Exactly solvable pieces for the spin-1/2 Heisenberg model on the body-centred cubic lattice

Spins 1/2 sit on the infinite body-centred cubic lattice. Its 3D cell has one site (A), and A(1,0,0) is A shifted by (1,0,0) cells. Each cell's four bonds are equivalent, with J = 1: A–A(1,0,0), A–A(0,1,0), A–A(0,0,1), A–A(1,1,1).
H = Σ J Sᵢ·Sⱼ counts each bond once, with ħ = 1. Bound the ground-state energy per site, e.

Decimal bounds are rounded outwards (lower ones down, upper ones up). Gaps and percentages come from the printed numbers.

Let c be the mean of ⟨S·S⟩ over the bonds. There are 4 bonds per site, so e = 4c. An operator inequality on a small piece, averaged over its symmetry copies, constrains c in any state. Minimizing e under such constraints gives a lower bound. A piece's sites are numbered as listed, and a sum of spins shares its letter with its quantum number.

Single bonds allow −3/4 ≤ c ≤ 1/4, so e ≥ −3, with the optimum c = −3/4.

Stars.
(a) On the eight-arm star {A, A(1,0,0), A(−1,0,0), A(0,1,0), A(0,−1,0), A(0,0,1), A(0,0,−1), A(1,1,1), A(−1,−1,−1)}, K = S₂+…+S₉ and T = S₁+K give S₁·K = (1/2)T(T+1) − (1/2)K(K+1) − 3/8, with minimum −5/2 at (K, T) = (4, 7/2) (next −2 at (3, 5/2), then −3/2 at (2, 3/2)). Its eight bonds give 8c ≥ −5/2, which the last optimum's −6 violates.
By (a), e = (1/2)(8c) ≥ −5/4, now at c = −5/16.

Complete multipartite pieces.
(b) On the complete bipartite graph of 2 + 4 sites {A, A(1,1,0), A(1,0,0), A(0,1,0), A(0,0,−1), A(1,1,1)}, K = S₁+S₂, L = S₃+S₄+S₅+S₆ and T = K+L give K·L = (1/2)T(T+1) − (1/2)L(L+1) − (1/2)K(K+1), with minimum −3 at (K, L, T) = (1, 2, 1) (next −2 at (1, 1, 0)). Its eight bonds give 8c ≥ −3, which the last optimum's −5/2 satisfies.
They gain nothing, as c = −5/16 still satisfies the one inequality kept for these pieces.

Trial states give upper bounds.
Put A up, reversing with each step along the first, second or third axis. Then 4 of 4 bonds are antiparallel, so c = −1/4 and e ≤ −1.
On each antiparallel bond, with i up and j down, now apply exp(−2iθ SˣᵢSʸⱼ), and write s = sin θ, u = cos θ. These gates commute, and a partner of spin S shortens a site's mean spin by u^(2S). Summing 2S over a site's partners gives m = 8. With g = uᵐ⁻¹, a gated bond's ⟨S·S⟩ is multiplied by gᵢgⱼ + s(gᵢ + gⱼ):
  c = −(1/4)u¹⁴ − (1/2)su⁷
At s = 0.13, c ≈ −0.2831 and e ≤ −1.1324.

Each row keeps the pieces above it, except in the last column. Gaps run from the exact fractions above to the −1.1324 of the gated state, relative to its magnitude.
pieces added | inequalities kept for these pieces (the strongest for each left side) | e ≥ | gap | e ≥ from these and single bonds
single bonds | 2 | −3.0000 | 165% | −3.0000
stars | 1 | −1.2500 | 10% | −1.2500
complete multipartite pieces | 1 | −1.2500 | 10% | −1.5000
The last column also rests on:
  for complete multipartite pieces, e = (1/2)(8c) ≥ −3/2

So −1.2500 ≤ e ≤ −1.1324.